Landau levels with both Rashba and Dresselhaus coupling

An electron in the continuum plane has H = ½π² + (σ_xπ_y − σ_yπ_x) + 0.8(σ_xπ_x − σ_yπ_y) + ½σ_z, with π = p + ½(−y, x) for a field B = 1, Pauli matrices σ and ħ = m = e = 1. With n the Landau index, the parity (−1)ⁿσ_z is conserved. Enclose E, the third Landau level of parity +1.

Bounds, including intermediate ones, are rounded outwards (lower ones down, upper ones up). Relative gaps come from the printed numbers.

The state (n, σ_z) has energy (n + ½) + ½σ_z. The Rashba term joins (n, ↑) to (n + 1, ↓), with the squared element 2·1·1²(n + 1) = 2(n + 1). The Dresselhaus term joins (n, ↓) to (n + 1, ↑), with 1.28(n + 1). The sector is a chain with energies aᵢ and bonds bᵢ from i to i + 1:
i | n, spin | aᵢ | bᵢ²
0 | 0, ↑ | 1 | 2
1 | 1, ↓ | 1 | 2.56
2 | 2, ↑ | 3 | 6
3 | 3, ↓ | 3 | 5.12
4 | 4, ↑ | 5 | 10
5 | 5, ↓ | 5 | 7.68
6 | 6, ↑ | 7 | 14
7 | 7, ↓ | 7 | 10.24
8 | 8, ↑ | 9 | 18
9 | 9, ↓ | 9 | 12.8
10 | 10, ↑ | 11 | 22
11 | 11, ↓ | 11 | 15.36
12 | 12, ↑ | 13 | 26
13 | 13, ↓ | 13 | 17.92

Cutting the chain gives upper bounds. For lower bounds, Cauchy–Schwarz trades each bond b of the tail for shifts −w and −b²/w of its two sites. If the tail then stays above ε, there are at most as many levels below ε as negative pivots dᵢ = aᵢ − ε − bᵢ²/dᵢ₊₁.

Keep 6 sites, with w alternating between 2.8 and 3.8 from b₅ on. Site 6 becomes 7 − 3.8 − 7.68/2.8 ≥ 0.4, and site 7 becomes 7 − 2.8 − 14/3.8 ≥ 0.5. Every two sites these rise by 1.1 and 0.95. At ε = 0.4:
  d₅ = 4.6 − 2.8 ≈ 1.80
  d₄ = 4.6 − 10/1.80 ≈ −0.956
  d₃ = 2.6 + 5.12/0.956 ≈ 7.96
  d₂ = 2.6 − 6/7.96 ≈ 1.846
  d₁ = 0.6 − 2.56/1.846 ≈ −0.787
  d₀ = 0.6 + 2/0.787 ≈ 3.1
With two negative pivots, E ≥ 0.4. The plain cut at ε = 1.8 has
  d₅ = 3.2
  d₄ = 3.2 − 10/3.20 ≈ 0.0750
  d₃ = 1.2 − 5.12/0.0750 ≈ −67.07
  d₂ = 1.2 + 6/67.07 ≈ 1.2895
  d₁ = −0.8 − 2.56/1.2895 ≈ −2.785
  d₀ = −0.8 + 2/2.785 ≈ −0.082
With three negative pivots, E ≤ 1.8.

Keep 12 sites, with w alternating between 1.7 and 2.6 from b₁₁ on. Site 12 becomes 13 − 2.6 − 15.36/1.7 ≥ 1.3647, and site 13 becomes 13 − 1.7 − 26/2.6 ≥ 1.3000. Every two sites these rise by 0.49 and 0.46. At ε = 0.9753:
  d₁₁ = 10.0247 − 1.7 ≈ 8.3247
  d₁₀ = 10.0247 − 22/8.3247 ≈ 7.38196212
  d₉ = 8.0247 − 12.8/7.38196212 ≈ 6.29074366
  d₈ = 8.0247 − 18/6.29074366 ≈ 5.16335308
  d₇ = 6.0247 − 10.24/5.16335308 ≈ 4.04149261
  d₆ = 6.0247 − 14/4.04149261 ≈ 2.56063329
  d₅ = 4.0247 − 7.68/2.56063329 ≈ 1.02544195
  d₄ = 4.0247 − 10/1.02544195 ≈ −5.727193
  d₃ = 2.0247 + 5.12/5.727193 ≈ 2.918681
  d₂ = 2.0247 − 6/2.918681 ≈ −0.031023
  d₁ = 0.0247 + 2.56/0.031023 ≈ 82.54
  d₀ = 0.0247 − 2/82.54 ≈ 0.00047
With two negative pivots, E ≥ 0.9753. The plain cut at ε = 0.9780 has
  d₁₁ = 10.022
  d₁₀ = 10.022 − 22/10.022 ≈ 7.82682938
  d₉ = 8.022 − 12.8/7.82682938 ≈ 6.38659959
  d₈ = 8.022 − 18/6.38659959 ≈ 5.20359879
  d₇ = 6.022 − 10.24/5.20359879 ≈ 4.05413114
  d₆ = 6.022 − 14/4.05413114 ≈ 2.56873233
  d₅ = 4.022 − 7.68/2.56873233 ≈ 1.0321984
  d₄ = 4.022 − 10/1.0321984 ≈ −5.66606
  d₃ = 2.022 + 5.12/5.66606 ≈ 2.925626
  d₂ = 2.022 − 6/2.925626 ≈ −0.028843
  d₁ = 0.022 + 2.56/0.028843 ≈ 88.78
  d₀ = 0.022 − 2/88.78 ≈ −0.00053
With three negative pivots, E ≤ 0.9780.

In exact arithmetic, with gaps relative to the cyclotron energy 1:
sites | first w | lower | upper | relative gap | seconds
3 | 3 | −0.9 | 4.1 | 5.0 | 0.03
4 | 2.3 | −0.5 | 2.6 | 3.1 | 0.03
5 | 3.8 | −0.1 | 2.3 | 2.4 | 0.04
6 | 2.8 | 0.4 | 1.8 | 1.4 | 0.03
8 | 2.1 | 0.95 | 1.19 | 0.24 | 0.03
10 | 1.8 | 0.973 | 1.007 | 0.034 | 0.04
12 | 1.7 | 0.9753 | 0.9780 | 0.0027 | 0.04
15 | 2.5 | 0.975557 | 0.975578 | 2.1e-5 | 0.03
18 | 1.5 | 0.975558191 | 0.975558237 | 4.6e-8 | 0.04

The eigenstate's weights on sites 0 to 11 are about 0.1814, 5.4e-5, 0.1417, 0.0998, 0.0156, 0.1481, 0.1735, 0.1486, 0.0570, 0.0259, 0.0060 and 0.0019, with the rest further along (uncertified). The unrounded weights of all sites give ⟨σ_z⟩ ≈ 0.151.

The first three levels of each parity:
parity | level | lower | upper
+1 | 1 | −1.15342 | −1.15341
+1 | 2 | −0.12718 | −0.12717
+1 | 3 | 0.97555 | 0.97556
−1 | 1 | −1.16508 | −1.16507
−1 | 2 | −0.24546 | −0.24545
−1 | 3 | 0.65834 | 0.65835
The ground level has parity −1, and the first gap lies between 0.01165 and 0.01167, against 1 without spin–orbit coupling.